Which solvable potential comes closest to a hollow Gaussian well?

In the continuum in three dimensions, H = −∇² + V(r) (ħ = 1, mass ½), with V(r) = −60r²e^(−r²). With n radial nodes, bound the levels (n = 0, ℓ = 1), (n = 1, ℓ = 0), (n = 0, ℓ = 2) and (n = 1, ℓ = 1) by pointwise comparison with solvable potentials. Errors, in brackets, are relative to the binding energy.

Bounds are rounded outwards (lower ones down, upper ones up). Errors and the gap come from the printed numbers.

Let U be V plus the centrifugal term. If U − W ≥ c everywhere, min–max puts each level above c plus W's level, and U − W ≤ c puts it below. Each c is proved in interval arithmetic, for rounded parameters. Only some of the forms tried are listed. On each side the last is the best, leaving aside any that barely improves on a simpler one. Errors are measured from the middle of the node count's interval.

For n = 0, ℓ = 1, U = −60r²e^(−r²) + 2/r², and a validated node count gives −13.785 < E < −13.784.
- The Coulomb form, W = s(s − 1)/r² − b/r, has the level −b²/(2n + 2s)². With s = 2 and b = 7.4: W = 2/r² − 7.4/r and U − W ≥ −14.95, tightest at r ≈ 1.1. Adding −(7.4/4)² ≈ −3.42 gives E ≥ −18.4 (33%).
- The Morse form, W = α²b²(e^(−2α(r − s)) − 2e^(−α(r − s))), has the level −α²(b − n − ½)² if b > n + ½, on the whole line, which only lowers it. With α = 1.3, s = 0.959 and b = 3.49: W = 20.584369[e^(−2.6(r − 0.959)) − 2e^(−1.3(r − 0.959))] and U − W ≥ −0.05, tightest at r ≈ 0.31, 1.1 and ∞. Adding −(1.3·2.99)² ≈ −15.11 gives E ≥ −15.2 (10%).
- From below, the search found no gain from moving s away from 2 in the Coulomb form.
- Kratzer, with s = 9.02 and b = 142: W = 72.3404/r² − 142/r and U − W ≤ 49.61, tightest at r ≈ 0.98 and 1.8. Adding −(142/18.04)² ≈ −61.96 gives E ≤ −12.3 (11%).
- The pseudoharmonic form, W = s(s − 1)/r² + b²r², has the level b(4n + 2s + 1). With s = 3.96 and b = 3.24: W = 11.7216/r² + 10.4976r² and U − W ≤ −42.087, tightest at r ≈ 0.85 and 1.4. Adding 3.24·8.92 ≈ 28.901 gives E ≤ −13.18 (4.4%).
The gap is 15%. This is how far the two best curves lie from U:
r | 0.56 | 0.83 | 1.1 | 1.4 | 1.8
probability inside r | 2% | 15% | 48% | 83% | 98%
Morse, below | 3.75 | 2.10 | 0.06 | 1.17 | 4.54
pseudoharmonic, above | 5.96 | 0.01 | 0.30 | 0.01 | 2.54

For n = 1, ℓ = 0, U = −60r²e^(−r²), and a validated node count gives −5.480 < E < −5.479.
- Morse, with α = 1, s = 0.693 and b = 4.94: W = 24.4036[e^(−2(r − 0.693)) − 2e^(−(r − 0.693))] and U − W ≥ −0.027, tightest at r ≈ 0, 1.1 and ∞. Adding −(1·3.44)² ≈ −11.834 gives E ≥ −11.87 (117%).
- Kratzer, with s = 7.12 and b = 97.4: W = 43.5744/r² − 97.4/r and U − W ≤ 33.418, tightest at r ≈ 0.80 and 2.0. Adding −(97.4/16.24)² ≈ −35.970 gives E ≤ −2.55 (53%).
- Pseudoharmonic, with s = 2.74 and b = 2.59: W = 4.7676/r² + 6.7081r² and U − W ≤ −30.668, tightest at r ≈ 0.62 and 1.7. Adding 2.59·10.48 ≈ 27.143 gives E ≤ −3.52 (36%).

For n = 0, ℓ = 2, U = −60r²e^(−r²) + 6/r², and a validated node count gives −10.203 < E < −10.202.
- Coulomb, with s = 3 and b = 15.7: W = 6/r² − 15.7/r and U − W ≥ −7.5, tightest at r ≈ 1.1. Adding −(15.7/6)² ≈ −6.85 gives E ≥ −14.4 (41%).
- Morse, with α = 1.5, s = 1.05 and b = 2.74: W = 16.8921[e^(−3(r − 1.05)) − 2e^(−1.5(r − 1.05))] and U − W ≥ −0.1, tightest at r ≈ 1.2 and ∞. Adding −(1.5·2.24)² ≈ −11.29 gives E ≥ −11.4 (12%).
- Pseudoharmonic, with s = 4.51 and b = 3.25: W = 15.8301/r² + 10.5625r² and U − W ≤ −42.28, tightest at r ≈ 0.86 and 1.4. Adding 3.25·10.02 ≈ 32.565 gives E ≤ −9.71 (4.8%).
- The Pöschl–Teller form, W = α²s(s − 1)/sinh²(αr) − α²b(b + 1) sech²(αr), has the level −α²(b − s − 2n)² if b > s + 2n. With α = 0.43, s = 4.92 and b = 22.2: W = 3.56605536/sinh²(0.43r) − 95.230896 sech²(0.43r) and U − W ≤ 45.438, tightest at r ≈ 0.93 and 1.5. Adding −(0.43·17.28)² ≈ −55.211 gives E ≤ −9.77 (4.2%).

For n = 1, ℓ = 1, U = −60r²e^(−r²) + 2/r², and a validated node count gives −3.055 < E < −3.054.
- Morse, with α = 1.5, s = 0.859 and b = 3.19: W = 22.896225[e^(−3(r − 0.859)) − 2e^(−1.5(r − 0.859))] and U − W ≥ −0.002, tightest at r ≈ 0.27, 1.3 and ∞. Adding −(1.5·1.69)² ≈ −6.426 gives E ≥ −6.43 (111%).
- Pseudoharmonic, with s = 3.2 and b = 2.63: W = 7.04/r² + 6.9169r² and U − W ≤ −31.37, tightest at r ≈ 0.64 and 1.7. Adding 2.63·11.4 ≈ 29.982 gives E ≤ −1.38 (55%).
- Pöschl–Teller, with α = 0.55, s = 3.81 and b = 13.3: W = 3.23859525/sinh²(0.55r) − 57.532475 sech²(0.55r) and U − W ≤ 15.169, tightest at r ≈ 0.73 and 1.9. Adding −(0.55·7.49)² ≈ −16.970 gives E ≤ −1.80 (41%).

By these comparisons, the step from (n = 0, ℓ = 2) up to (n = 1, ℓ = 0) is between −2.1 and 7.9, which leaves their order open.